Do 4pσ and 4fσ cross in NHe⁸⁺?

An electron in ℝ³ has H = −½Δ − 7/r_A − 2/r_B in atomic units, with A and B fixed R apart. In ξ = (r_A+r_B)/R and η = (r_B−r_A)/R, the level 4pσ has axial angular momentum m = 0, 2 nodes in ξ and one node in η, and 4fσ has m = 0, no node in ξ and 3 nodes in η (the names are those of the united atom). Are their energies E(R) ever equal?

Bounds are rounded outwards (lower ones down, upper ones up). The column "apart by at least" and the percentage come from the printed bounds.

4pσ starts from charge 9's 4p as −81/32 − (189/80)R². 3sσ and 4pσ never cross, so at large R they end at −49/18 (n = 3 on A) and −49/32 (n = 4 on A), 4pσ with parabolic numbers n₁ = 2, n₂ = 1. There it is about −49/32 − 2/R + 12/(7R²).
4fσ starts from charge 9's 4f as −81/32 − (9/80)R². 1sσ, 2pσ, 3dσ and 4fσ never cross, so at large R they end at −49/2 (n = 1 on A), −49/8 (n = 2 on A), −49/18 (n = 3 on A) and −2 (n = 1 on B), 4fσ with parabolic numbers n₁ = 0, n₂ = 0. There it is about −2 − 7/R.
These series put 4pσ lower at small R and 4fσ lower at large R.

With E = −2p²/R², 2r_Ar_B(H−E) is the sum of X = −∂(ξ²−1)∂ + p²(ξ²−1) − 9Rξ on ξ > 1 and Y = −∂(1−η²)∂ + p²(1−η²) − 5Rη on |η| < 1. 4pσ pairs X's third eigenvalue α with Y's second β, and 4fσ the lowest with the fourth. As α + β grows with p and vanishes at the level, a level is above a trial energy exactly when its α + β > 0 there. On Laguerre and Legendre series, X and Y are diagonal plus a sum of squares. Dropping the squares beyond a cut gives exact floors under α and β, and zeroing the coefficients beyond it gives ceilings.
At R = 0.5 and p = 0.57, 4pσ has α ≤ −2.64 and β ≤ 2.57, so α + β ≤ −0.07; 4fσ has α ≥ −12.03 and β ≥ 12.22, so α + β ≥ 0.19. So 4pσ < −2(0.57/0.5)² < 4fσ.
At R = 0.8 and p = 0.9, 4pσ has α ≥ −3.0 and β ≥ 3.1, so α + β ≥ 0.1; 4fσ has α ≤ −12.9 and β ≤ 12.6, so α + β ≤ −0.3. So 4fσ < −2(0.9/0.8)² < 4pσ.
Hence they cross between 0.5 and 0.8. At 0.8, cuts at N Laguerre and L Legendre terms give:
N | L | 4fσ | 4pσ | apart by at least | time
4 | 5 | [−2.692, −2.608] | [−2.519, −2.504] | 0.089 | 5 ms
5 | 7 | [−2.614, −2.613] | [−2.505, −2.504] | 0.108 | 5 ms

Bisecting [0.5, 0.8], with cuts that enclose each level to 1/30 of their difference before rounding:
R | 4pσ | 4fσ | lower | N, L (each the larger of the two levels')
0.6 | [−2.590, −2.589] | [−2.575, −2.574] | 4pσ | 5, 7
0.7 | [−2.549, −2.547] | [−2.592, −2.591] | 4fσ | 5, 7
0.65 | [−2.570, −2.568] | [−2.583, −2.582] | 4fσ | 5, 7
0.62 | [−2.5814, −2.5812] | [−2.5779, −2.5777] | 4pσ | 5, 7
0.64 | [−2.5731, −2.5730] | [−2.5812, −2.5811] | 4fσ | 5, 7
0.63 | [−2.5772, −2.5771] | [−2.5795, −2.5794] | 4fσ | 5, 7
0.625 | [−2.57925, −2.57923] | [−2.57864, −2.57861] | 4pσ | 5, 7
0.628 | [−2.5781, −2.5780] | [−2.5792, −2.5791] | 4fσ | 5, 7
0.626 | [−2.578833, −2.578831] | [−2.578781, −2.578780] | 4pσ | 6, 8
A crossing lies in [0.626, 0.628], a range of 0.32%. The product RE falls as R grows, by the virial theorem, so the energy there is between 0.628×(−2.5781)/0.626 ≥ −2.587 and 0.626×(−2.5788)/0.628 ≤ −2.570, using long cuts for 4pσ's floor at 0.628 and its ceiling at 0.626.

There, uncertified, 4pσ has kinetic energy 2.32, ⟨ξ⟩ = 3.16 and ⟨η⟩ = −0.19 in its eigenfunctions of X and Y, and 4fσ has 2.68, 4.84 and −0.07, so the slopes differ by 0.36/0.626 ≈ 0.58. Both have m = 0, yet the non-crossing rule fails, because α is a further conserved quantity: about −2.79 for 4pσ and −12.4 for 4fσ.

Since RE falls, on a stretch [x, y] the difference 4pσ − 4fσ is at least (y × 4pσ's floor at y − x × 4fσ's ceiling at x)/y:
on [1.3, 1.5], (1.3×2.8 − 1.5×2.27)/1.5 ≥ 0.156;
on [1.16, 1.3], (1.16×2.73 − 1.3×2.32)/1.3 ≥ 0.116;
on [1.06, 1.16], (1.06×2.69 − 1.16×2.37)/1.16 ≥ 0.0881;
on [0.981, 1.06], (0.981×2.66 − 1.06×2.4)/1.06 ≥ 0.0617;
on [0.92, 0.981], (0.92×2.64 − 0.981×2.43)/0.981 ≥ 0.0458;
on [0.872, 0.92], (0.872×2.63 − 0.92×2.46)/0.92 ≥ 0.0327;
on [0.834, 0.872], (0.834×2.62 − 0.872×2.48)/0.872 ≥ 0.0258;
on [0.8, 0.804], (0.8×2.61 − 0.804×2.51)/0.804 ≥ 0.0870.
With one more such stretch, not shown, that excludes a crossing from 0.8 to 1.5.